A one-dimensional cluster A₃B₂ with contact forces

The real line holds three bosons A of mass 4 and two bosons B of mass 1. H = Σpᵢ²/2mᵢ + Σgᵢⱼδ(xᵢ − xⱼ) over ten pairs (ħ = 1), where g(AA) = −1, g(AB) = −1 and g(BB) = 2. Is A₃B₂ stable, and where is the bottom E of its spectrum?

Decimal bounds, including those on the margin of stability, are rounded outwards (lower ones down, upper ones up). Percentages come from the printed bounds.

A pair of reduced mass μ has the cusp exp(−κ|x|), with κ = −μg: κ(AA) = 1 × 2 = 2, κ(AB) = 1 × 4/5 = 4/5 and κ(BB) = −2 × 1/2 = −1. So A₂ is bound at −½ × 2 × 1 = −1 and AB is bound at −½ × 4/5 × 1 = −2/5.

Hall–Post: the internal kinetic energy is the sum of the pairs' relative ones with weights (mᵢ + mⱼ)/14, and each weight divides that pair's energy. Dropping the BB repulsion leaves E ≥ −3 × 1/(4/7) − 6 × (2/5)/(5/14) = −1197/100 = −11.9700.

Barta: E is at least the least Hψ/ψ of any positive ψ. The product ψ of the ten cusps cancels every δ, and decays in each gap at the rate a = Σκ of the pairs spanning it. With vᵢ = −∂ᵢ ln ψ/mᵢ, the six orderings up to reflection have
ordering | a | v | Hψ/ψ = −Σ½mv² | probability
AAABB | 28/5, 36/5, 24/5, 7/5 | −7/5, −2/5, 3/5, 17/5, 7/5 | −98/25 − 8/25 − 18/25 − 289/50 − 49/50 = −293/25 | 27/157
AABAB | 28/5, 36/5, 27/5, 7/5 | −7/5, −2/5, 9/5, 1, 7/5 | −98/25 − 8/25 − 81/50 − 2 − 49/50 = −221/25 | 24/157
AABBA | 28/5, 36/5, 27/5, 28/5 | −7/5, −2/5, 9/5, −1/5, 7/5 | −98/25 − 8/25 − 81/50 − 1/50 − 98/25 = −49/5 | 6/157
ABAAB | 28/5, 27/5, 27/5, 7/5 | −7/5, 1/5, 0, 1, 7/5 | −98/25 − 1/50 − 2 − 49/50 = −173/25 | 32/157
ABABA | 28/5, 27/5, 27/5, 28/5 | −7/5, 1/5, 0, −1/5, 7/5 | −98/25 − 1/50 − 1/50 − 98/25 = −197/25 | 4/157
BAAAB | 7/5, 27/5, 27/5, 7/5 | −7/5, −1, 0, 1, 7/5 | −49/50 − 2 − 2 − 49/50 = −149/25 | 64/157
The least value, in AAABB, proves E ≥ −293/25 = −11.7200. The probabilities go as 1/Πa, halved for ABABA and BAAAB with no separate mirror image, and averaging gives E ≤ −6109/785 ≤ −7.7821.

The v need not be a gradient. Squaring ∂ᵢ + mᵢvᵢ proves E ≥ −max Σ½mv² whenever the separation speeds of two neighbours, before and after their exchange, add up to at least −2g: 2 for AA, 2 for AB and −4 for BB. The optimum rounds to this, with v reversed and negated in mirror images.
ordering | v | Σ½mv²
AAABB | −1.28, −0.28, 0.72, 2.65, 0.65 | 8.1929
AABAB | −1.37, −0.37, 1.04, 1.11, 1.5 | 8.1576
AABBA | −1.3, −0.3, 1.65, −0.35, 1.26 | 8.1577
ABAAB | −1.46, −0.51, 0.08, 1.08, 1.7 | 8.18385
ABABA | −1.43, −0.05, 0, 0.05, 1.43 | 8.1821
BAAAB | −2.05, −1, 0, 1, 2.05 | 8.2025
In AAABB, for instance, AA has 2 × 1 = 2, AB has 1.93 + 0.07 = 2 with AABAB and BB has 2 × (−2) = −4. Hence E ≥ −8.2025.

For an upper bound, let the rate in a gap depend freely on the two groups that it separates: a = 5.5 for A–A₂B₂, 1.7 for B–A₃B, 7 for A₂–AB₂, 5.8 for AB–A₂B and 4.3 for B₂–A₃.
ordering | probability, rounded to sum to 1 | v | Σ½mv² | contacts Σga
AAABB | 0.2247 | −1.375, −0.375, 0.675, 2.6, 1.7 | 9.799 | −5.5 − 7 − 4.3 + 3.4 = −13.4
AABAB | 0.1665 | −1.375, −0.375, 1.2, 1.025, 1.7 | 8.329 | −5.5 − 7 − 5.8 − 1.7 = −20
AABBA | 0.0515 | −1.375, −0.375, 1.2, 0.3, 1.375 | 8.609 | −5.5 − 7 + 11.6 − 5.5 = −6.4
ABAAB | 0.2010 | −1.375, −0.3, 0, 1.025, 1.7 | 7.373 | −5.5 − 5.8 − 5.8 − 1.7 = −18.8
ABABA | 0.0311 | −1.375, −0.3, 0, 0.3, 1.375 | 7.653 | −5.5 − 5.8 − 5.8 − 5.5 = −22.6
BAAAB | 0.3252 | −1.7, −1.025, 0, 1.025, 1.7 | 7.093 | −1.7 − 5.8 − 5.8 − 1.7 = −15
The unrounded entries give E ≤ −7.9724, and sums of 3, 8 and 24 such functions, with identical particles told apart and then symmetrized, give −7.9940, −8.0433 and −8.0552 (4.4 s).

Against E ≤ −8.0552, relative gaps are 49% for Hall–Post, 45% for Barta and 1.6% for the unrounded v, whose bound is −8.1857 (8 ms). Dropping the BB repulsion lowers that to −9.698. Uncertified, the optimum's multipliers (and the trial state) give probability 0.265 (0.301) to BAAAB, 0.303 (0.251) to AAABB and 0.186 (0.201) to ABAAB, the trial state's three likeliest orderings, while ⟨δ⟩ is 2.98 (2.97) for AA, 1.38 (1.40) for AB and 0.43 (0.59) for BB.

The same bound on the fragments gives thresholds of at least −6.8133 for B + A₃B, −4 for B₂ + A₃, at least −2.9145 for A + A₂B₂, at least −2.7385 for AB + A₂B and at least −1.6004 for A₂ + AB₂. So A₃B₂ is stable, by at least 1.2419, or about 15% of |E|.